Exact dimer ground states of a spin-(1, 1, ½) chain with one dimer and a lone spin per cell

Each cell n ∈ ℤ has spins aₙ, bₙ and cₙ of lengths 1, 1 and ½ (ħ = 1), in that order. With Tₙ = aₙ + bₙ,

H = D + λV, D = Σₙ 0.5 Tₙ², V = Σₙ [aₙ·Tₙ₊₁ + cₙ·Tₙ₊₁ − cₙ·Tₙ].

Singlets on these dimers have energy 0. Bracket the range −λ₋ ≤ λ ≤ λ₊ in which no state is lower.

Bounds are rounded outwards (lower ones down, upper ones up), but values after ≈ are rounded to the nearest. Percentages come from the printed bounds.

If C is a spin, or a sum of spins, outside a dimer of total spin T, and has length at most ℓ, then −r T²/2 ≤ C·T ≤ ℓ T²/2, with r = 1 for ℓ = ½ and ℓ + 1 otherwise, the triplet being the worst case. H ≥ 0 as long as each dimer's term in D pays for its terms in λV.

For λ > 0, the terms of V, grouped by dimer, obey (aₙ₋₁ + cₙ₋₁)·Tₙ − cₙ·Tₙ ≥ −(5/2 + 1/2) Tₙ²/2, so λ₊ ≥ 1/3. H is also the sum of the translates of

0.09 T₁² + 0.41 T₂² + λ[a₁·T₂ + c₁·T₂ − c₁·T₁],

which on a₁…b₂ first turns negative at |λ| = 0.3607 for total spin ½, 0.3600 for 3/2, 0.5400 for 5/2 and 2.1495 for 7/2 (and no sooner for any other), so λ₊ ≥ 0.36.

Any state with ⟨λV⟩ < 0 wins once |λ| > ⟨D⟩/|⟨V⟩|. Trial states that gained little or nothing are left out. As a product state that repeats every two cells, couple a₁ + c₁ (spin 3/2) with b₂ to total spin ½, pointing up, so that ⟨a₁·b₂⟩ = −5/3, ⟨c₁·b₂⟩ = −5/6, ⟨aᶻ₁⟩ = 5/9, ⟨cᶻ₁⟩ = 5/18 and ⟨bᶻ₂⟩ = −1/3; likewise a₂ + c₂ with b₃, pointing down. Per cell this has ⟨D⟩ = 59/27 and ⟨V⟩ = −32/9, so λ₊ ≤ 59/96 ≈ 0.6146. The best state of a finite run, with singlets and unpolarized lone spins elsewhere, gives λ₊ ≤ 0.5949 on a₁…b₂ (total spin ½), 0.5062 on c₁…b₃ (0), 0.4613 on c₁…c₃ (½) and 0.4395 on a₁…c₃ (½). Sharing each term among its copies in a cluster, equally or optimally, gives these lower bounds on λ₊:

best cluster tried of each length | equal shares | optimized | short of 0.4395 by | time
a₁…b₂ | 0.297 | 0.360 | 18% | 0.03 s
a₁…c₂ | 0.279 | 0.364 | 17% | 0.04 s
c₁…c₃ | 0.327 | 0.3689 | 16% | 0.08 s
a₁…b₃ | 0.316 | 0.392 | 11% | 0.7 s
a₁…c₃ | 0.308 | 0.395 | 10% | 3 s

So 0.395 ≤ λ₊ ≤ 0.4395. The lower bound comes from the row a₁…c₃, and the upper from the finite run a₁…c₃, by separate certificates that are not printed.

For λ < 0, the terms of −V, grouped by dimer, obey cₙ·Tₙ − (aₙ₋₁ + cₙ₋₁)·Tₙ ≥ −(1 + 3/2) Tₙ²/2, so λ₋ ≥ 2/5. H is also the sum of the translates of

0.225 T₁² + 0.275 T₂² + λ[a₁·T₂ + c₁·T₂ − c₁·T₁],

which on a₁…b₂ first turns negative at |λ| = 0.4500 for total spin ½, 0.4448 for 3/2, 0.6027 for 5/2 and 0.8498 for 7/2 (and no sooner for any other), so λ₋ ≥ 0.444.

As a product state that repeats every cell, couple a₁ + c₁ (spin 3/2) with b₁ to total spin ½, pointing up, so that ⟨a₁·b₁⟩ = −5/3, ⟨b₁·c₁⟩ = −5/6, ⟨aᶻ₁⟩ = 5/9, ⟨cᶻ₁⟩ = 5/18 and ⟨bᶻ₁⟩ = −1/3. Per cell this has ⟨D⟩ = 1/3 and ⟨V⟩ = 14/27, so λ₋ ≤ 9/14 ≈ 0.6429. Finite runs give λ₋ ≤ 0.5376 on a₁…c₂ (total spin 1), 0.5236 on c₁…c₃ (3/2) and 0.5057 on a₁…c₃ (3/2). Matrix-product states of bond dimension χ give λ₋ ≤ 0.44479/0.89383 ≤ 0.4977 (χ = 8) and 0.43805/0.88595 ≤ 0.4945 (χ = 16). The shares printed above for a₁…b₂ are rounded, so its optimized bound below is higher. Clusters give these lower bounds on λ₋:

best cluster tried of each length | equal shares | optimized | short of 0.4945 by | time
a₁…b₂ | 0.426 | 0.446 | 9.8% | 0.03 s
c₁…b₃ | 0.419 | 0.457 | 7.6% | 0.05 s
c₁…c₃ | 0.390 | 0.459 | 7.2% | 0.1 s
a₁…b₃ | 0.358 | 0.473 | 4.3% | 0.9 s
c₁…b₄ | 0.378 | 0.477 | 3.5% | 3 s

So 0.477 ≤ λ₋ ≤ 0.4945. The lower bound comes from the row c₁…b₄, and the upper from the state with χ = 16, by separate certificates that are not printed.